The Hartree–Fock weight in nitric oxide, from energy moments

Nitric oxide, NO, has a bond of 1.14 Å, with z pointing from N to O. Ĥ is the Coulomb Hamiltonian of 11 electrons (4 more are frozen) in 8 orbitals: 3σ² 4σ² 1π⁴ 5σ² 2π¹ of Hartree–Fock (ROHF) in cc-pVTZ, and the 2 virtual combinations closest to the STO-3G space. Its rounded integrals define a finite-basis problem, not the continuum one. Energies are in mEh, with totals counted from E(ROHF) = −129.291 Eh. The spin-averaged Fock levels are 3σ −1604 (61% on O), 4σ −923 (62% on O), 1π −698/−655, 5σ −680 (68% on N), 2π −115/177 and 6σ 867 (55% on N). Percentages are uncertified weights of orbitals on atoms and, below, of vectors in excitations i → a of the ROHF determinant (only the largest are listed).

ψ is the lowest of 252 ²B₁ states (in C₂v), with energy E₀. Bound w = |⟨Φ|ψ⟩|², for the ROHF determinant Φ, from its Lanczos coefficients a_k (diagonal) and b_k, which encode its energy moments, and a sharp floor under the second level. Bounds are rounded outwards. Widths are taken from the printed bounds; other table entries, intermediate steps and diagnostics use unrounded values.

As exceptions, (V/D)², the share of the variance and the share of the slack come from the printed numbers.

The second ²B₁ level (95% 1π → 2π), rounded down, is β = 209. A verified Cholesky factorization of Ĥ − β plus a rank-one term proves that only ψ lies below it (this step needs the whole matrix, and is not timed below). So w is Φ's whole weight below 209. These are the heaviest excitations in ψ, each with the norm V and mean energy D of its part of ĤΦ, and the first-order weight (V/D)² (all uncertified):
excitation | coupling V | energy D | (V/D)² | weight in ψ
1π² → 2π² | 246 | 1187 | 0.043 | 0.033
1π 5σ → 2π 6σ | 235 | 1798 | 0.017 | 0.0096
3σ 1π → 2π 6σ | 214 | 2676 | 0.0064 | 0.0045
1π → 2π | 8 | 304 | 0.00069 | 0.0042
4σ² → 2π² | 79 | 1380 | 0.0033 | 0.0023

Their V² make up 73% of the variance, b₁² = 479.17². With a₁ = 0, Cantelli's inequality gives w ≥ 209²/(209² + 479.17²) ≈ 0.159. Next, a₂ = 2477.99, so the Ritz values are 1238.995 ∓ √(1238.995² + 479.17²) = −89.43 and 2567.42. As E₀ is below the first, averaging (Ĥ − 2567.42)² in Φ gives w ≤ (479.17² + 2567.42²)/2656.85² ≈ 0.967 (Gauss). For the other side, the pivots of the Lanczos matrix minus β start from d₁ = −209, with d₂ = 2477.99 − 209 + 479.17²/209 = 3367.6. Closing the chain with a* = β + b₂²/d₂ = 209 + 1075.74²/3367.6 = 552.6 makes β an eigenvalue, with the levels −200.9, 209 and 3022.5 (Gauss–Radau) and the lowest eigenvector (1, −0.4192, 0.5985). No spectrum with these moments has less weight below β (Chebyshev–Markov–Stieltjes), so w ≥ 1/(1 + 0.4192² + 0.5985²) ≈ 0.651.

Repeating this for 10 steps (0.5 ms to find a_k and b_k), the lowest levels also enclose E₀ (Lehmann, Ritz). The last column uses the uncertified w = 0.93640:
k | a_k | b_k | d_k | a* | E₀ ≥ | E₀ ≤ | w ≥ | w ≤ | width/(1 − w)
1 | 0 | 479 | −209 | −890 | −1098.6 | 0 | 0.159 | 1 | 13
2 | 2478 | 1076 | 3368 | 553 | −200.9 | −89.4 | 0.651 | 0.967 | 5.0
3 | 3185 | 1551 | 2633 | 1123 | −129.3 | −103.0 | 0.845 | 0.952 | 1.7
4 | 3551 | 1642 | 2429 | 1319 | −114.8 | −107.0 | 0.904 | 0.944 | 0.63
5 | 3713 | 1682 | 2394 | 1392 | −110.9 | −108.3 | 0.925 | 0.940 | 0.24
6 | 3849 | 1756 | 2457 | 1463 | −109.61 | −108.76 | 0.9325 | 0.9384 | 0.093
7 | 3240 | 1510 | 1777 | 1492 | −109.28 | −108.95 | 0.9348 | 0.9374 | 0.041
8 | 3444 | 1870 | 1952 | 2001 | −109.18 | −109.03 | 0.9356 | 0.9370 | 0.022
9 | 3629 | 1400 | 1628 | 1412 | −109.129 | −109.077 | 0.93607 | 0.93661 | 0.0085
10 | 3391 | 1465 | 1979 | 1294 | −109.109 | −109.090 | 0.93628 | 0.93649 | 0.0033

At k = 3, 85% of the slack is in the lower bound, whose spectrum puts 0.12 at 209. The true second level has 1.7×10⁻⁷, and the heaviest excited levels have 0.0059 at 466 (80% 1π → 2π), 0.013 at 884 (63% 1π² → 2π²) and 0.0049 at 1659 (24% 4σ 1π → 2π 6σ), uncertified. Lowering β to 50 or −45 would leave w ≥ 0.647 or 0.217. Knowing E₀ = −109.10 would give Eckart's w ≥ 209/318.10 ≈ 0.657, and Gordon's w ≤ 1/(1 + (109.10/479.17)²) ≈ 0.951, and then [0.893, 0.942] at k = 2, [0.924, 0.939] at k = 3 and [0.9327, 0.9373] at k = 4.

Varying N–O, with new orbitals each time:
N–O | b₁ | a₂ | b₂ | β | w ≥ (Cantelli) | w at k = 2 | w later | heaviest excitation
1.00 Å | 461 | 2965 | 1242 | 355 | 0.372 | [0.806, 0.978] | [0.9554, 0.9600] at k = 5 | 2.3% 1π² → 2π²
1.14 Å | 479 | 2478 | 1076 | 209 | 0.159 | [0.651, 0.967] | [0.9348, 0.9374] at k = 7 | 3.3% 1π² → 2π²
1.30 Å | 487 | 2060 | 976 | 83 | 0.028 | [0.396, 0.952] | [0.8929, 0.8962] at k = 9 | 4.6% 1π² → 2π²
1.50 Å | 480 | 1670 | 889 | −30 | none | [0.110, 0.934] | [0.8042, 0.8092] at k = 11 | 6.3% 1π² → 2π²
1.80 Å | 298 | 1257 | 691 | −110 | none | [0, 0.952] | [0.2669, 0.2703] at k = 17 | 32% 1π → 2π

So w falls at each step from 1.00 Å to 1.80 Å.